Bazley's bounds for a two-electron quantum dot

Two electrons in ℝ² have H = ½(p₁² + p₂² + r₁² + r₂²) + V in oscillator units, with V = 3/r at distance r. In effective atomic units that is ω = 1/9. E is the third level with relative angular momentum 5 (a triplet) and an unexcited centre of mass.

Bounds are rounded outwards (lower ones down, upper ones up). Gaps and other percentages come from the printed numbers.

Write the state as f(r) times the free r⁵ exp(−r²/4). On f, H = 7 + K + V, and means ⟨…⟩ have the weight r¹¹ exp(−r²/2). Here Krᵏ = k rᵏ − k(k + 10) rᵏ⁻², so Kr² = −24 + 2r² and Kr⁴ = −56r² + 4r⁴. ⟨Krᵏ⟩ = 0 and ⟨r⟩ = μ = (693/256)√(π/2) ≈ 3.392761 give ⟨r²⟩ = 12, ⟨r³⟩ = 13μ, ⟨r⁴⟩ = 168, ⟨r⁵⟩ = 195μ, ⟨r⁶⟩ = 2688, ⟨r⁷⟩ = 3315μ, ⟨r⁸⟩ = 48384 and ⟨r⁹⟩ = 62985μ.

K has eigenfunctions f₀ = 1, f₁ = 1 − (1/12)r² and f₂ = 1 − (1/6)r² + (1/168)r⁴, at 0, 2 and 4, and ⟨f₁²⟩ = ⟨1 − (1/6)r² + (1/144)r⁴⟩ = 1 − 2 + 7/6 = 1/6 and ⟨f₂²⟩ = ⟨1 − (1/3)r² + (5/126)r⁴ − (1/504)r⁶ + (1/28224)r⁸⟩ = 1 − 4 + 20/3 − 16/3 + 12/7 = 1/21. If P projects on the first n, Schwarz's inequality gives Bazley's V ≥ P(PV⁻¹P)⁻¹P. K plus this smaller operator is an n × n matrix with all other levels untouched, so its levels are lower bounds. V⁻¹ = r/3 needs
⟨f₀|r|f₀⟩ = ⟨r⟩ = μ
⟨f₀|r|f₁⟩ = ⟨r − (1/12)r³⟩ = μ − (13/12)μ = −(1/12)μ
⟨f₁|r|f₁⟩ = ⟨r − (1/6)r³ + (1/144)r⁵⟩ = μ − (13/6)μ + (65/48)μ = (3/16)μ
⟨f₀|r|f₂⟩ = ⟨r − (1/6)r³ + (1/168)r⁵⟩ = μ − (13/6)μ + (65/56)μ = −(1/168)μ
⟨f₁|r|f₂⟩ = ⟨r − (1/4)r³ + (5/252)r⁵ − (1/2016)r⁷⟩ = μ − (13/4)μ + (325/84)μ − (1105/672)μ = −(17/672)μ
⟨f₂|r|f₂⟩ = ⟨r − (1/3)r³ + (5/126)r⁵ − (1/504)r⁷ + (1/28224)r⁹⟩ = μ − (13/3)μ + (325/42)μ − (1105/168)μ + (20995/9408)μ = (185/3136)μ.
Normalized, V⁻¹ ≈ [[1.131, −0.2308, −0.03085], [−0.2308, 1.272, −0.3211], [−0.03085, −0.3211, 1.401]], which is inverted before rounding.
For n = 3, inverting and adding K gives [[0.923, 0.183, 0.062], [0.183, 2.871, 0.204], [0.062, 0.204, 4.762]], with third eigenvalue 4.785 < 6, so E − 7 ≥ 4.785.

Rayleigh–Ritz in the same functions gives upper bounds. Here are the bounds on E − 7, with gaps relative to V's shift of this level, about 0.842.
n | lower | upper | gap
3 | 4.785 | 4.887 | 12%
4 | 4.830 | 4.846 | 1.9%
8 | 4.84149 | 4.84196 | 0.056%
16 | 4.841895 | 4.841911 | 0.0019%
32 | 4.84190954 | 4.84190997 | 5.1×10⁻⁵%
The last step divides the gap by 0.0019/(5.1×10⁻⁵) ≈ 37 ≈ 2^5.2, and 96% of the rest is the lower bound's, measured from the middle of the final enclosure. Even functions miss the cusp f′(0)/f(0) = 3/11. Inner projections and Rayleigh–Ritz on 8 powers of r, odd ones included (30 ms), give 4.84190995100 ≤ E − 7 ≤ 4.84190995102. Altogether 11.84190995100 ≤ E ≤ 11.84190995102.